Lower bounds from smaller clusters, for charges (−1, −1, +3, −1) of masses (10, 3, 1, 1)

Four point charges move in continuous three-dimensional space, with H = Σ pᵢ²/2mᵢ + Σᵢ<ⱼ qᵢqⱼ/rᵢⱼ and ħ = 1. Particles 1 to 4 have charges −1, −1, +3, −1 and masses 10, 3, 1, 1. E is the bottom of the spectrum, at zero total momentum. Labels such as 13 name groups of particles. Bound E by splitting H.

Bounds are rounded outwards (lower ones down, upper ones up). Gaps, and percentages of them, come from the printed numbers.

If H is split into pieces, E is at least the sum of their ground energies. An attraction −g/r with kinetic energy νk²/2, where the momentum k is conjugate to the separation, has the ground energy −g²/(2ν). An isolated pair has ν = 1/mᵢ + 1/mⱼ:
attracting pairs | g | ν | energy alone
13 | 3 | 1.1 | −45/11
23 | 3 | 4/3 | −3.375
34 | 3 | 2 | −2.25

Drop the repulsions (12, 14, 24) and divide each particle's kinetic energy equally among its attractions. Rounded down, the pairs get ν₁₃ = 13/30; ν₂₃ = 2/3; ν₃₄ = 4/3, so E ≥ −½[9/(13/30) + 9/(2/3) + 9/(4/3)] ≥ −20.510. Better, particle 3 gives 0.62 to 13 and 0.38 to 23. Then ν₁₃ = 0.72; ν₂₃ = 0.7133; ν₃₄ = 1, and E ≥ −½[9/0.72 + 9/0.7133 + 9/1] ≥ −17.059.

At zero total momentum p₁ can be eliminated, and any combination Σcₙpₙ with cⱼ − cᵢ = 1 (and c₁ = 0) is conjugate to the separation of i and j. A semidefinite program picks
k₁₃ = 0.399p₂ + p₃ + 0.385p₄, ν₁₃ = 0.845
k₂₃ = −0.552p₂ + 0.448p₃ + 0.023p₄, ν₂₃ = 0.978
k₃₄ = −0.014p₂ − 0.195p₃ + 0.805p₄, ν₃₄ = 1.501
To three decimals, Σνk² is 0.433p₂² + 1.098p₃² + 1.098p₄² + 0.199p₂·p₃ + 0.201p₂·p₄ + 0.2p₃·p₄, and twice the kinetic energy is 0.433p₂² + 1.1p₃² + 1.1p₄² + 0.2p₂·p₃ + 0.2p₂·p₄ + 0.2p₃·p₄. Unrounded, the latter minus the former is positive semidefinite. So E ≥ −½[9/0.845 + 9/0.978 + 9/1.501] ≥ −12.925.

A triple can also keep part of a repulsion. Each takes a positive part of the kinetic form, which fixes its three ν (rounded here, with their shares of the isolated values; the rest of each is spent in triples that lack that pair). Its energy is at least inf (hφ)/φ for its Hamiltonian h and any φ > 0 (Barta). Here log φ is a polynomial of 255 terms in compactified distances, and Bernstein expansions verify the infimum. With optimized shares:
123: potential −2.25/r₁₃ − 2.25/r₂₃ + 1/r₁₂, with ν₁₃ = 0.8101 (74%), ν₂₃ = 0.9916 (74%), ν₁₂ = 0.2471 (57%). Its pair 13 alone would have −3.125, and the triple is above −4.8348.
134: potential −0.75/r₁₃ − 1.56/r₃₄ + 1/r₁₄, with ν₁₃ = 0.2515 (23%), ν₃₄ = 0.8930 (45%), ν₁₄ = 0.3835 (35%). Its pair 34 alone would have −1.363, and the triple is above −1.4787.
234: potential −0.75/r₂₃ − 1.44/r₃₄ + 1/r₂₄, with ν₂₃ = 0.2829 (21%), ν₃₄ = 0.8327 (42%), ν₂₄ = 0.4468 (34%). Its pair 34 alone would have −1.245, and the triple is above −1.2522.
So E ≥ −4.8348 − 1.4787 − 1.2522 ≥ −7.566.

From above, 200 correlated Gaussians give E ≤ −7.350, in ball arithmetic. Relative to that energy:
pieces | E ≥ | gap | seconds
pairs, equal shares | −20.510 | 179% | –
pairs, tuned shares | −17.059 | 132% | –
pairs, mixed momenta | −12.925 | 76% | 0.03
triples | −7.566 | 2.9% | 74
Thus −7.566 ≤ E ≤ −7.350, from the row for triples. Triples close 96% of the gap that pairs leave.

The rest is uncertified. The triples' own trial energies add up to −7.540, so up to about 12% of their gap comes from bounding them, and the rest from the splitting. With the repulsions dropped, the best triples would give about −12.5. In the Gaussian state the repulsion is 1.90 (12), 0.923 (14) and 0.846 (24), or 66% of the pairs' gap of 5.575. Each triple's mean in that state exceeds its bound. The last column is the loss, relative to |E|, of the best splitting without that triple and its copies.
triple | mean | excess, over all copies | loss without it
123 | −4.7795 | 0.0553 | 34%
134 | −1.4028 | 0.0759 | 17%
234 | −1.1680 | 0.0842 | 14%

The relaxations' optimal ⟨1/r⟩, beside the Gaussian state's:
pairs | coupling | pairs' optimum | triples' optimum | Gaussians
12 | +1 | dropped | 1.8 | 1.90
13 | −3 | 3.55 | 2.9 | 2.85
14 | +1 | dropped | 0.93 | 0.923
23 | −3 | 3.07 | 2.3 | 2.27
24 | +1 | dropped | 0.80 | 0.846
34 | −3 | 2.00 | 1.1 | 0.997